An electron in a layer with an electric field and Robin walls: local-energy bounds

In effective atomic units, H = −½ d²/dz² − 0.1z acts in the 1D continuum region 0 < z < 4, with ∂ψ/∂z = 0 at z = 0 and ∂ψ/∂z = −ψ at z = 4. The electric force is 0.1, towards the right wall. Bound E, the lowest level, from both sides.

Bounds, including intermediate ones, are rounded outwards (lower ones down, upper ones up). Gaps and shortfalls come from the printed numbers.

Since −0.1z ≥ −0.4, and the lowest level without it is at least 0.04997, E ≥ −0.3501.

Put z = 4x and write ψ = f(x). On 0 < x < 1,
  Hf = [−5f″ − 64x f]/160.
The boundary conditions are f′(0) = 0 and f′(1) = −4f(1). If f > 0 inside, E lies between the extremes of the local energy e = Hf/f (Barta).

For f = a₀ + a₁x + a₂x² that means a₁ = 0 and 4a₀ + 5a₁ + 6a₂ = 0, so f = 3 − 2x². Then e = (5 − 48x + 32x³)/(120 − 80x²), which is least near x = 0.97 and greatest at x = 0, so −0.277 ≤ E ≤ 1/24.

Degree 4 allows:
  f = 2 + 2x² − 4x³ + x⁴,
  f′ = 4x − 12x² + 4x³,
  f″ = 4 − 24x + 12x²,
  e = (−5 − 2x − 15x² − 32x³ + 64x⁴ − 16x⁵)/(80 + 80x² − 160x³ + 40x⁴).
Expand both polynomials in x^j(1 − x)^(5 − j):
j | numerator | denominator | ratio
0 | −5 | 80 | −0.063
1 | −27 | 400 | −0.068
2 | −73 | 880 | −0.083
3 | −139 | 880 | −0.158
4 | −78 | 360 | −0.217
5 | −6 | 40 | −0.150
The denominators are positive, so f has no other zero and e is a weighted mean of the ratios. Rows 4 and 0, rounded outwards, prove −0.217 ≤ E ≤ −0.062. Subdivision sharpens that to −0.181 ≤ E ≤ −0.062, with e least near x = 0.86.

Degree 8 does better:
  f = 40 + 76x² − 84x³ + 16x⁴ − 37x⁵ − 14x⁶ + 43x⁷ − 13x⁸,
  f′ = 152x − 252x² + 64x³ − 185x⁴ − 84x⁵ + 301x⁶ − 104x⁷,
  f″ = 152 − 504x + 192x² − 740x³ − 420x⁴ + 1806x⁵ − 728x⁶,
  e = (−380 − 20x − 480x² − 582x³ + 3738x⁴ − 5027x⁵ + 3004x⁶ + 448x⁷ − 1376x⁸ + 416x⁹)/(3200 + 6080x² − 6720x³ + 1280x⁴ − 2960x⁵ − 1120x⁶ + 3440x⁷ − 1040x⁸).
Expand both polynomials in x^j(1 − x)^(9 − j):
j | numerator | denominator | ratio
0 | −380 | 3200 | −0.11875
1 | −3440 | 28800 | −0.11944
2 | −14320 | 121280 | −0.11807
3 | −36422 | 304640 | −0.11956
4 | −58834 | 491840 | −0.11962
5 | −61147 | 518640 | −0.11790
6 | −41204 | 347040 | −0.11873
7 | −16372 | 137200 | −0.11933
8 | −3318 | 28080 | −0.11816
9 | −259 | 2160 | −0.11991
Rows 9 and 5, rounded outwards, prove −0.11991 ≤ E ≤ −0.11789. Subdivision sharpens that to −0.11991 ≤ E ≤ −0.11875, with e least at x = 1.

The next level is Δ ≈ 0.402 higher. Polynomials fitted to flatten e about a numerical solution's energy, checked exactly, give:
degree | lower | upper | gap/Δ | seconds
4 | −0.147 | −0.091 | 0.14 | 0.008
6 | −0.1199 | −0.1179 | 0.0050 | 0.02
8 | −0.118946 | −0.118854 | 2.3e-4 | 0.02
10 | −0.1189011 | −0.1188985 | 6.5e-6 | 0.02
13 | −0.1188997873 | −0.1188997824 | 1.2e-8 | 0.03

At E ≈ −0.1189 the eigenfunction's series begins 1 + 1.90x² − 2.13x³ + 0.603x⁴ − 1.62x⁵, and f/40 begins 1 + 1.9x² − 2.1x³ + 0.4x⁴ − 0.925x⁵. The printed f of degree 8 has ⟨z⟩ ≈ 1.952, against 1.952 for the eigenfunction (both uncertified). Its bounds are 0.0029 Δ apart, while its mean energy is only 1.4e-8 Δ above E (from unrounded values). The comparison bound falls short of the best upper bound by 0.58 Δ (potential's minimum).

The lowest level of H + gz is concave in g, with slope ⟨z⟩. Local-energy bounds put it above −0.1169505 at g = 0.001, above −0.1208546 at g = −0.001 and below −0.1188997 at g = 0. The two chords give 1.9492 ≤ ⟨z⟩ ≤ 1.9549.